Testing the harmonic approximation for a well between two plateaus

(a) A particle on the line has H = −d²/dx² + V with V = −(1/4) tanh⁴x − (1/2) tanh³x + 60 tanh²x (ħ²/2m = 1). E₀ is its lowest energy. Let C be the estimate of E₀ from the harmonic approximation at the minimum of V. Prove or refute the claim E₀ ≥ C.
(b) As in (a), with V = −tanh⁴x − (1/2) tanh³x + 60 tanh²x.

Bounds are rounded outwards (lower ones down, upper ones up), and in the proof C is rounded towards E₀. Gaps and percentages come from the rounded numbers as printed.

(a) Put t = tanh x ∈ (−1, 1), so that t′ = 1 − t² and V = −t⁴/4 − t³/2 + 60t², which tends to 241/4 on the left and 237/4 on the right.

V has its least value 0 at t = 0, where its second derivative in x is 120. So C = √60 = 2√15 > 7.745.

Take ψ = φ = sech⁷x, so that ψ′/φ = −7t. Averaging over the normalized φ², (n + 14)⟨tⁿ⁺¹⟩ = n⟨tⁿ⁻¹⟩, so ⟨t²⟩ = 1/15, ⟨t³⟩ = 0 and ⟨t⁴⟩ = 1/85. Then
  kinetic = ⟨49t²⟩ = 49/15
  potential = ⟨−t⁴/4 − t³/2 + 60t²⟩ = −1/340 + 4 = 1359/340
and E₀ ≤ 49/15 + 1359/340 = 7409/1020 < 7.264. That is less than C, so the claim is false.

A valid lower bound. For real W(x), integrating ‖ψ′ + Wψ‖² by parts gives H = A†A + U, with A = d/dx + W and U = V + W′ − W². As A†A ≥ 0, E₀ ≥ inf U, and a number lies under U if the difference can be written with no negative term. With W = at, U = −t⁴/4 − t³/2 + (−a² − a + 60)t² + a, and inf U is largest near a = 7.21. For W = 721t/100,
  W′ = 721/100 − 721t²/100 and W² = 519841t²/10000
  U = −t⁴/4 − t³/2 + 8059t²/10000 + 721/100
  U − 721/100 = −t⁴/4 − t³/2 + 8059t²/10000 = t²(1 − t)(t/4 + 3/4) + 559t²/10000 ≥ 0
so E₀ ≥ 721/100 = 7.21.

So 7.210 ≤ E₀ ≤ 7.264, a gap of 0.74% of the zero-point energy. Numerically (uncertified) E₀ ≈ 7.2593. On the same scale the lower bound misses it by 0.68%, and the upper by 0.065%. C ≈ 7.7460 lies above the numerical E₀ by 6.7% of that scale.

(b) Put t = tanh x ∈ (−1, 1), so that t′ = 1 − t² and V = −t⁴ − t³/2 + 60t², which tends to 119/2 on the left and 117/2 on the right.

V has its least value 0 at t = 0, where its second derivative in x is 120. So C = √60 = 2√15 > 7.745.

Take ψ = φ = sech⁷x, so that ψ′/φ = −7t. Averaging over the normalized φ², (n + 14)⟨tⁿ⁺¹⟩ = n⟨tⁿ⁻¹⟩, so ⟨t²⟩ = 1/15, ⟨t³⟩ = 0 and ⟨t⁴⟩ = 1/85. Then
  kinetic = ⟨49t²⟩ = 49/15
  potential = ⟨−t⁴ − t³/2 + 60t²⟩ = −1/85 + 4 = 339/85
and E₀ ≤ 49/15 + 339/85 = 370/51 < 7.255. That is less than C, so the claim is false.

A valid lower bound. With W = at, U = −t⁴ − t³/2 + (−a² − a + 60)t² + a, and inf U is largest near a = 7.16. For W = 143t/20,
  W′ = 143/20 − 143t²/20 and W² = 20449t²/400
  U = −t⁴ − t³/2 + 691t²/400 + 143/20
  U − 143/20 = −t⁴ − t³/2 + 691t²/400 = t²(1 − t)(t + 3/2) + 91t²/400 ≥ 0
so E₀ ≥ 143/20 = 7.15.

So 7.150 ≤ E₀ ≤ 7.255, a gap of 1.4% of the zero-point energy. Numerically (uncertified) E₀ ≈ 7.2510. On the same scale the lower bound misses it by 1.4%, and the upper by 0.055%. C ≈ 7.7460 lies above the numerical E₀ by 6.8% of that scale.